Zero-point energy of XeCl₂ with the exact kinetic energy

In XeCl₂, let ρ₁ and ρ₂ be the vectors from the central Xe to the two Cl atoms, in units of 2.521 Å, and θ the angle between them. Put uᵢ = 1/|ρᵢ|, zᵢ = 1 − uᵢ and d = cos θ + 1. With the commonest isotopes and the centre of mass removed, in cm⁻¹,

H = −0.07585(∇₁² + ∇₂²) − (0.1418∇₁ + 0.1418∇₂)² + V₁ + V₂ + 0.07585(u₁² + u₂²)(162000d + 23000d²) + W,
Vᵢ = 213000zᵢ² − 283000zᵢ³ + 10000000zᵢ⁶,
W = 12000z₁z₂.

The potential was fitted to B3LYP/def2-TZVPP gradients near equilibrium, except for the sixth powers, which were added to keep each Vᵢ above most of its quadratic term. The rounded numbers define H. Bound the lowest of its levels E₀ ≤ E₁ ≤ … with zero angular momentum and no exchange symmetry imposed. All claims are about this model, not about experiment.

Bounds, including any figure marked "at least", are rounded outwards (lower ones down, upper ones up), and the coefficients of inequalities in the safe direction. Gaps and percentages come from the printed bounds.

Three steps lead to a solvable operator below H. The term with the sum of gradients is the central Xe atom's kinetic energy, which is nonnegative and is dropped. By Sturm's theorem Vᵢ ≥ 172000zᵢ². And completing squares, 12000z₁z₂ ≥ −6000(z₁² + z₂²).

At zero angular momentum ψ depends only on the lengths ρᵢ and on c = cos θ, and on ρ₁ρ₂ψ each −∇ᵢ² acts as −∂²/∂ρᵢ² + uᵢ²L², with L² = −∂_c(1 − c²)∂_c. What is left therefore separates, since both bonds see the same angular operator L² + 162000d + 23000d². Its lowest levels λ are at least 568.85 and 1707.12, as found in Legendre polynomials with the potential among high degrees replaced by its minimum.

Each bond is then a Kratzer problem k(−∂²/∂ρ² + λu²) + Dz², with levels D(1 − g/n²) for g = D/k and n = v + ½ + √(g + λ + ¼), v = 0, 1, …. For Xe–Cl, k = 0.07585 and D = 172000 − 6000 = 166000, so g ≈ 2188530 and the lowest has n − √g ≈ 0.692333 and an energy of at least 155.26. Adding the two bonds' energies at the same λ, for quanta (v₁, v₂, angular), gives E₀ ≥ 310.52 from (0, 0, 0), E₁ ≥ 482.84 from (0, 0, 1), E₂ ≥ 534.4 from (0, 1, 0) and E₃ ≥ 534.4 from (1, 0, 0) (400 ms).

That bound on E₀ is 79.4 under the best upper bound below, or 20% of E₀. In the best trial state below (uncertified), the central atom's kinetic energy accounts for 45.2 of it, the lowered stretching curves for 26.9 and the cross terms for 3.6; the other 3.7 is gained by relaxing the state.

Now take ρ₁^1491.4 exp(−1490ρ₁) ρ₂^1491.4 exp(−1490ρ₂) (1 − cos θ)^460 times a polynomial in ρ₁, ρ₂ and cos θ. All integrals are rational multiples of its norm (3.1 s). The Ritz energy ε is an upper bound, and with E₁ ≥ 482.84 and the variance σ², Temple's lower bound is ε − σ²/(482.84 − ε), provided that the denominator is positive.

degree | functions | ε | σ² | Temple's bound | gap/E₀
0 | 1 | 392.1 | 1186 | 378.9 | 3.4%
2 | 10 | 389.99 | 51.72 | 389.43 | 0.14%
4 | 35 | 389.933 | 1.519 | 389.916 | 0.0044%
6 | 84 | 389.93171 | 0.02570 | 389.93143 | 7.2×10⁻⁵%
8 | 165 | 389.931696 | 0.0002878 | 389.931692 | 1.0×10⁻⁶%

So 389.931692 ≤ E₀ ≤ 389.931696 for XeCl₂. The harmonic frequencies of this H are 310.002, 257.769, 106.814 and 106.814, and half their sum, 390.6995, is too high by at least 0.76. The best state has ⟨zᵢ⟩ = 0.00154 and ⟨d⟩ = 0.0022, uncertified.

Gaps and ratios use the printed bounds unless stated. Intermediate decimals and uncertified values are each rounded from full precision, but the half sum and the gain from relaxing use the printed ones. The final lower bound is the row of degree 8.